First stop band for sound in a laminate of three layers

Longitudinal waves cross an infinite laminate of period 1, obeying −(p u′)′ = λ w u with λ = (2πν)². Its layers have thicknesses d = 0.3, 0.3 and 0.4, moduli p = 20, 2 and 4, and densities w = 1, 5 and 12. Bound the frequencies ν₁ and ν₂ at the edges of the first gap.

Bounds are rounded outwards (lower ones down, upper ones up). Percentages come from the printed numbers, and those after “at least” are rounded down.

The edges are the two lowest antiperiodic eigenvalues λⱼ = 1/xⱼ, and by Hadamard's theorem the period's transfer matrix has (2 + tr T)/4 = Π(1 − λxⱼ). A layer with r = d/p, m = wd and φ² = λrm multiplies (u, pu′) by [[cos φ, r sin φ/φ], [−λm sin φ/φ, cos φ]]. The running product T is a power series with exact rational coefficients, shown here cut short and rounded:

through layer | r | m | T₁₁ | T₁₂ | T₂₁ | T₂₂
1 | 0.015 | 0.3 | 1 − 0.00225λ + 8.4375×10⁻⁷λ² | 0.015 − 1.1250×10⁻⁵λ | −0.3λ + 0.000225λ² | 1 − 0.00225λ + 8.4375×10⁻⁷λ²
2 | 0.15 | 1.5 | 1 − 0.15975λ + 0.0040846λ² | 0.165 − 0.0076613λ | −1.8λ + 0.0936λ² | 1 − 0.13725λ + 0.0032240λ²
3 | 0.1 | 4.8 | 1 − 0.57975λ + 0.075785λ² | 0.265 − 0.068986λ | −6.6λ + 1.6764λ² | 1 − 1.1693λ + 0.14590λ²

The full, unrounded product has
(2 + tr T)/4 ≈ 1 − 0.43725 λ + 0.0554206 λ² − 0.00280152 λ³ + 7.59249×10⁻⁵ λ⁴ − 1.28129×10⁻⁶ λ⁵ + …

The xⱼ are the Green's operator's eigenvalues, all positive, and Newton's identities give its traces sₙ = Σ xⱼⁿ:
s₁ = Σr Σm/4 = 0.265×6.6/4 = 0.43725
s₂ ≈ 0.43725 s₁ − 0.0554206 × 2 ≈ 0.0803464
s₃ ≈ 0.43725 s₂ − 0.0554206 s₁ + 0.00280152 × 3 ≈ 0.0193034
s₄ ≈ 0.43725 s₃ − 0.0554206 s₂ + 0.00280152 s₁ − 7.59249×10⁻⁵ × 4 ≈ 0.00490883
s₅ ≈ 0.43725 s₄ − 0.0554206 s₃ + 0.00280152 s₂ − 7.59249×10⁻⁵ s₁ + 1.28129×10⁻⁶ × 5 ≈ 0.00127488

Since x₁ ≤ s₁, ν₁ ≥ 0.240 (Lyapunov, Krein). The ratio sₙ/sₙ₋₁ bounds x₁ from below, being a weighted mean of the xⱼ. Likewise the roots of (s₃ − xs₂)(s₅ − xs₄) = (s₄ − xs₃)² are Ritz values, and bound x₁ and x₂ from below. From these s₂ to s₅, x² − 0.35229x + 0.023543 ≈ 0, so x₁ ≥ 0.26265 and x₂ ≥ 0.0896. Each leaves less of s₅ for the other: x₁⁵ + x₂⁵ ≤ s₅, with x₂ ≤ x₁, gives x₁ ≤ 0.26346 and x₂ ≤ 0.121. The exact traces confirm all four. Without rounding, in terms of ν = 1/(2π√x), and ending at other traces, against a true gap of about 0.18892 (uncertified, from the roots of 2 + tr T):

last trace | ν₁ | ν₂ | share of the gap proved
1 | ≥ 0.240 | ≥ 0.340 | none
2 | [0.298, 0.372] | ≥ 0.355 | none
3 | [0.307, 0.325] | ≥ 0.379 | 28.6%
4 | [0.3093, 0.3138] | [0.409, 0.771] | 50.4%
5 | [0.31007, 0.31055] | [0.459, 0.532] | 78.6%
6 | [0.310192, 0.310227] | [0.489, 0.505] | 94.6%
7 | [0.3102020, 0.3102043] | [0.4972, 0.5000] | 99.0%
8 | [0.3102026, 0.3102029] | [0.49878, 0.49928] | 99.8%
9 | [0.3102026, 0.3102028] | [0.499064, 0.499152] | 99.97%

Nine traces take 11 ms and forbid 0.3102028 < ν < 0.499064, a band 47% as wide as its central frequency. By their upper bounds, the two edges supply at least 60% and 23% of s₁, and 94% and 5.4% of s₃. The travel time is Σ√(rm) ≈ 0.0671 + 0.474 + 0.693, so Bragg's condition gives ν ≈ 0.405, inside the gap.